A trapped particle with a non-parabolic dispersion

(a) A particle in three dimensions has the energy K + r², with ħ = 1 and K = 4p⁶ − p⁴/2 + 9p², where p is the size of its momentum. Enclose its lowest level, written E₀.
(b) As in (a), with K = 4p⁶ − 2p⁴ + 9p².

Bounds are rounded outwards (lower ones down, upper ones up). Gaps and percentages come from the rounded numbers as printed.

(a) In momentum space the trap acts as the kinetic energy and K as the potential. Renaming p as r gives H = −∇² + V. Here V = 4r⁶ − r⁴/2 + 9r². The ground state has no node, so work among radial states. Here ∇²ψ = ψ″ + 2ψ′/r, with weight r².

For real W(r), integrating ‖ψ′ + Wψ‖² by parts gives H = A†A + U, with A = d/dr + W and U = V + div W − W², where div W = W′ + 2W/r (it is enough to treat ψ that vanish near r = 0). As A†A ≥ 0, E₀ ≥ inf U, and a number lies under U if the difference can be written with no negative term.

With W = ar, U = 4r⁶ − r⁴/2 + (9 − a²)r² + 3a, and inf U is largest near a = 3.32. For W = 7r/2,
  div W = 21/2 and W² = 49r²/4
  U = 4r⁶ − r⁴/2 − 13r²/4 + 21/2
  U − 46/5 = 4r⁶ − r⁴/2 − 13r²/4 + 13/10 = 4r²(r² − 1/2)² + (7/2)(r² − 17/28)² + 11/1120 ≥ 0
so E₀ ≥ 46/5 = 9.2.

With W = br³ + ar, U = (4 − b²)r⁶ − (2ab + 1/2)r⁴ + (−a² + 5b + 9)r² + 3a, and inf U is largest near a = 3.27 and b = 0.658. For W = 2r³/3 + 49r/15,
  div W = 10r²/3 + 49/5 and W² = 4r⁶/9 + 196r⁴/45 + 2401r²/225
  U = 32r⁶/9 − 437r⁴/90 + 374r²/225 + 49/5
  U − 49/5 = 32r⁶/9 − 437r⁴/90 + 374r²/225 = (32/9)r²(r² − 437/640)² + 173r²/38400 ≥ 0
so E₀ ≥ 49/5 = 9.8.

Upper bound. The mean energy of any trial state is at least E₀. The state ψ = e^(−ar²/2) has ⟨rⁿ⁺²⟩/⟨rⁿ⟩ = (n + 3)/(2a), and kinetic energy 3a/2. So ⟨H⟩ = 3a/2 + 105/(2a³) − 15/(8a²) + 27/(2a), which has a minimum near a = 3.90, and a = 4 gives E₀ ≤ 6 + 105/128 − 15/128 + 27/8 = 645/64 < 10.079.

A more flexible state does better. Take ψ = (1 + 9r²/8)φ with φ = e^(−21r²/8), so that ψ′/φ = −189r³/32 − 3r. Averaging over the normalized φ², ⟨rⁿ⁺²⟩/⟨rⁿ⟩ = 2(n + 3)/21, so ⟨r²⟩ = 2/7, ⟨r⁴⟩ = 20/147, ⟨r⁶⟩ = 40/441, ⟨r⁸⟩ = 80/1029 and ⟨r¹⁰⟩ = 1760/21609. Then
  norm = ⟨81r⁴/64 + 9r²/4 + 1⟩ = 135/784 + 9/14 + 1 = 1423/784
  kinetic = ⟨35721r⁶/1024 + 567r⁴/16 + 9r²⟩ = 405/128 + 135/28 + 18/7 = 9459/896
  potential = ⟨81r¹⁰/16 + 1071r⁸/128 + 913r⁶/64 + 79r⁴/4 + 9r²⟩ = 990/2401 + 255/392 + 4565/3528 + 395/147 + 18/7 = 329117/43218
and E₀ ≤ (9459/896 + 329117/43218)/(1423/784) < 10.012.

So 9.800 ≤ E₀ ≤ 10.012, a gap of 2.1% of the zero-point energy. Numerically (uncertified) E₀ ≈ 9.9998. On the same scale the lower bounds 9.200 and 9.800 miss it by 8.0% and 2.0%, and the upper bounds 10.079 and 10.012 by 0.79% and 0.12%.

(b) Here V = 4r⁶ − 2r⁴ + 9r².

With W = ar, U = 4r⁶ − 2r⁴ + (9 − a²)r² + 3a, and inf U is largest near a = 3.14. For W = 3r,
  div W = 9 and W² = 9r²
  U = 4r⁶ − 2r⁴ + 9
  U − 241/27 = 4r⁶ − 2r⁴ + 2/27 = (r² − 1/3)²(4r² + 2/3) ≥ 0
so E₀ ≥ 241/27 > 8.925.

With W = br³ + ar, U = (4 − b²)r⁶ − (2ab + 2)r⁴ + (−a² + 5b + 9)r² + 3a, and inf U is largest near a = 3.12 and b = 0.529. For W = r³/2 + 25r/8,
  div W = 5r²/2 + 75/8 and W² = r⁶/4 + 25r⁴/8 + 625r²/64
  U = 15r⁶/4 − 41r⁴/8 + 111r²/64 + 75/8
  U − 28/3 = 15r⁶/4 − 41r⁴/8 + 111r²/64 + 1/24 = (r² − 7/10)²(15r²/4 + 25/294) + 47r⁴/1176 + 107r²/6720 ≥ 0
so E₀ ≥ 28/3 > 9.333.

Upper bound. The state ψ = e^(−ar²/2) has ⟨rⁿ⁺²⟩/⟨rⁿ⟩ = (n + 3)/(2a), and kinetic energy 3a/2. So ⟨H⟩ = 3a/2 + 105/(2a³) − 15/(2a²) + 27/(2a), which has a minimum near a = 3.73, and a = 7/2 gives E₀ ≤ 21/4 + 60/49 − 30/49 + 27/7 = 1905/196 < 9.720.

A more flexible state does better. Take ψ = (1 + r²)φ with φ = e^(−5r²/2), so that ψ′/φ = −5r³ − 3r. Averaging over the normalized φ², ⟨rⁿ⁺²⟩/⟨rⁿ⟩ = (n + 3)/10, so ⟨r²⟩ = 3/10, ⟨r⁴⟩ = 3/20, ⟨r⁶⟩ = 21/200, ⟨r⁸⟩ = 189/2000 and ⟨r¹⁰⟩ = 2079/20000. Then
  norm = ⟨r⁴ + 2r² + 1⟩ = 3/20 + 3/5 + 1 = 7/4
  kinetic = ⟨25r⁶ + 30r⁴ + 9r²⟩ = 21/8 + 9/2 + 27/10 = 393/40
  potential = ⟨4r¹⁰ + 6r⁸ + 9r⁶ + 16r⁴ + 9r²⟩ = 2079/5000 + 567/1000 + 189/200 + 12/5 + 27/10 = 35139/5000
and E₀ ≤ (393/40 + 35139/5000)/(7/4) = 42132/4375 < 9.631.

So 9.333 ≤ E₀ ≤ 9.631, a gap of 3.1% of the zero-point energy. Numerically (uncertified) E₀ ≈ 9.6125. On the same scale the lower bounds 8.925 and 9.333 miss it by 7.2% and 2.9%, and the upper bounds 9.720 and 9.631 by 1.1% and 0.19%.